The hyperfine ground state of an organic triplet with 18 nuclei

A spin 1, S₁, has H = Σ A S₁·I (model values, MHz) with 2 × ¹H (I = 1/2, A = 3), 1 × ¹H (I = 1/2, A = 2), 2 × ¹⁴N (I = 1, A = 1), 2 × ¹³C (I = 1/2, A = −6), 1 × ¹H (I = 1/2, A = −20), 4 × ¹⁴N (I = 1, A = −24), 4 × ¹⁴N (I = 1, A = −40) and 2 × ¹³C (I = 1/2, A = −50). Bound the lowest energy E₀.

Bounds are rounded outwards (lower ones down, upper ones up), term by term in the sums for δ. Errors come from the printed bounds.

E₀ is at least the sum of the minima of H's parts, and for spins a ≤ b a dot product lies between −a(b+1) and ab. Nucleus by nucleus, E₀ ≥ −2×3×(1/2)×(1 + 1) − 2×(1/2)×(1 + 1) − 2×1×1×(1 + 1) − 2×6×1×(1/2) − 20×1×(1/2) − 4×24×1×1 − 4×40×1×1 − 2×50×1×(1/2) = −334.

Call the groups' total spins S₂ to S₉. A star of bonds has no sign problem, so by Perron–Frobenius the ground state has each at its largest size, K = 2×1/2 = 1 for S₂, 1/2 for S₃, 2×1 = 2 for S₄, 2×1/2 = 1 for S₅, 1/2 for S₆, 4×1 = 4 for S₇, 4×1 = 4 for S₈ and 2×1/2 = 1 for S₉. Lieb–Mattis gives its total spin, S = |1 + 1/2 + 2 − 1 − 1/2 − 4 − 4 − 1 − 1| = 8. The collinear state gives E₀ ≤ −1×(3×1 + 2×1/2 + 1×2 + 6×1 + 20×1/2 + 24×4 + 40×4 + 50×1) = −328, and group by group E₀ ≥ −3×1×(1 + 1) − 2×(1/2)×(1 + 1) − 1×1×(2 + 1) − 6×1×1 − 20×1×(1/2) − 24×1×4 − 40×1×4 − 50×1×1 = −333.

Slice the couplings into nested layers, each with one coupling to a sum of spins S(…):
  S₁·S₂ ≥ −1×1×(1 + 1) = −2
  S₁·S(2,3) ≥ −1×1×(3/2 + 1) = −2.5
  S₁·S(2,3,4) ≥ −1×1×(7/2 + 1) = −4.5
  −6 S₁·S₅ ≥ −6×1×1 = −6
  −20 S₁·S₆ ≥ −20×1×(1/2) = −10
  −24 S₁·S₇ ≥ −24×1×4 = −96
  −40 S₁·S₈ ≥ −40×1×4 = −160
  −50 S₁·S₉ ≥ −50×1×1 = −50
So E₀ ≥ −331.

The negative couplings give at least −322, and the positive ones can be treated better. Split S₁ into 2 spins 1/2, and minimize each alone. For spin 1/2 and A > 0 the ground state has every group up and the central spin down, mixed with single flip-flops. Its energy is −ΣAK/2 − δ, where the secular equation reads δ = Σ A²K/(2ΣAK + 2δ − A). Here 2ΣAK = 12 and A²K = 3²×1 = 9, 2²×1/2 = 2, 1²×2 = 2. The right side falls with δ, so upper and lower bounds alternate, starting from half the largest A:
  δ ≤ 1.5 gives δ ≥ 9/12 + 2/13 + 2/14 ≥ 0.75 + 0.153 + 0.142 = 1.045
  δ ≥ 1.045 gives δ ≤ 9/11.09 + 2/12.09 + 2/13.09 ≤ 0.812 + 0.166 + 0.153 = 1.131
  δ ≤ 1.131 gives δ ≥ 9/11.262 + 2/12.262 + 2/13.262 ≥ 0.7991 + 0.1631 + 0.1508 = 1.113
  δ ≥ 1.113 gives δ ≤ 9/11.226 + 2/12.226 + 2/13.226 ≤ 0.8018 + 0.1636 + 0.1513 = 1.1167
So E₀ ≥ −322 − 2×(12/4 + 1.1167) = −330.2334.

From above, couple spins of sizes a and b to c (a ⊗ b → c), step by step. In a coupled state Sᵢ acts as gᵢS(X) (projection theorem), with g = 1 at first. Joining X to Y adds the energy G times the product S(X)·S(Y), where G = Σ A gᵢgⱼ over the bonds between them:
  Align S(1,5…9) to 23/2: g = 1/23 for spin 1/2, 2/23 for spin 1 and 8/23 for spin 4, inner bonds −6×1 − 20×0.5 − 24×4 − 40×4 − 50×1 = −322.
  Align S(2,3,4) to 7/2: g = 1/7 for spin 1/2, 2/7 for spin 1 and 4/7 for spin 2.
  S(1,5…9) with S(2,3,4), 23/2 ⊗ 7/2 → 8: product (72 − 143.75 − 15.75)/2 = −43.75, G = 3×(2/23)×(2/7) + 2×(2/23)×(1/7) + 1×(2/23)×(4/7) = 24/161, energy −150/23.
So E₀ ≤ −322 − 150/23 = −7556/23, with S = 8.

Diagonalizing 2413 states certifies −328.5576 ≤ E₀ ≤ −328.5575 MHz. Measured from the upper end, and relative to the 0.5575 that it gains below the collinear state, the errors are 976% for nuclei, 797% for groups, 438% for layers, 301% for δ and 6.4% for the coupled state. At total Sᶻ = 8, ⟨Sᶻ⟩ ≈ 0.963 for S₁, −0.888 for S₂, −0.444 for S₃, −1.778 for S₄, 0.974 for S₅, 0.483 for S₆, 3.865 for S₇, 3.860 for S₈ and 0.965 for S₉.